The mixture A₃B in a three-dimensional trap, with Coulomb forces

Three bosons A of mass 1 and one particle B of mass 3 move in ℝ³, each with p²/2m + ½mx² (ħ = ω = 1). A pair at distance r has V = 0.25/r for AA and V = 0.75/r for AB. E is the ground-state energy.

Bounds, including those on the pairs' levels, are rounded outwards (lower ones down, upper ones up). The gap and percentages come from the printed numbers.

The total mass is 3 + 3 = 6. Post's identity makes H − 3/2 a sum of pair terms ½wp² + ½kr² + V, with k = mm′/6 and w = (m + m′)²/(6mm′). Bazley's projection certifies their levels.
pair | number | k | w | √(wk) | first order | level ≥
AA | 3 | 1/6 | 2/3 | 0.3333 | 0.5000 + 0.1995 | 0.6863
AB | 3 | 1/2 | 8/9 | 0.66667 | 1.0000 + 0.7329 | 1.6512
So E ≥ 1.5 + 3 × 0.6863 + 3 × 1.6512 = 8.5125.

The internal kinetic energy of A₃ can be reshared, since any normalized mix of pᵢ − P/N, pⱼ − P′/N′ and two species' relative momentum is conjugate to r, with P and P′ their total momenta. A share s from N bosons of total mass M gives like pairs w = 4s/M, and n unlike pairs √w = Σ√(s(N − 1)²/Mn) + √((M + M′)²/6MM′n). A gives 0.55 (was 1/2) to AA and 0.45 (was 1/2) to AB (0.36 s to optimize).
pair | w, rounded down | √(wk) | first order | level ≥
AA | 0.55 × 4/3 ≥ 0.73333 | 0.3496 | 0.5244 + 0.1948 | 0.7071
AB | [√(0.45 × 4/9) + √(2/9)]² ≥ 0.84385 | 0.64956 | 0.9743 + 0.7425 | 1.6314
Now E ≥ 1.5 + 3 × 0.7071 + 3 × 1.6314 = 8.5155.

From above take exp(−½Σar²), with a = 0.14 for AA and 0.36 for AB. A pair has ⟨r²⟩ = (3/2)R and ⟨1/r⟩ = 2/√(πR), where R is its resistance in a network of conductances a. Modes within A have stiffness 3 × 0.14 + 1 × 0.36 = 0.78. Energies are rounded up.
pair | R | (3/4)a(1/m + 1/m′) | (3/4)kR | ⟨V⟩ | all such pairs
AA | 2/0.78 ≈ 2.5641 | 0.2100 | 0.3206 | 0.1762 | 2.1204
AB | (2/3)/0.78 + 1/1.080 ≈ 1.7806 | 0.3600 | 0.6678 | 0.6343 | 4.9863
With the centre of mass, E ≤ 8.6067.

So 8.5155 ≤ E ≤ 8.6067. The gap 0.0912 is 3.8% of the trial state's Σ|⟨V⟩| = 2.43, and resharing closed 3% of Post's. Gaussians of the unrounded widths overshoot the reshared levels by totals of 0.0126 for AA and 0.0784 for AB, leaving 0.0002 for the trial state's extra kinetic energy and rounding.

Scaling every V gives:
V for AB | A's share to AB | Post | reshared | upper
0.15/r | 0.48 | 6.546 | 6.546 | 6.551
3/r | 0.46 | 14.164 | 14.165 | 14.978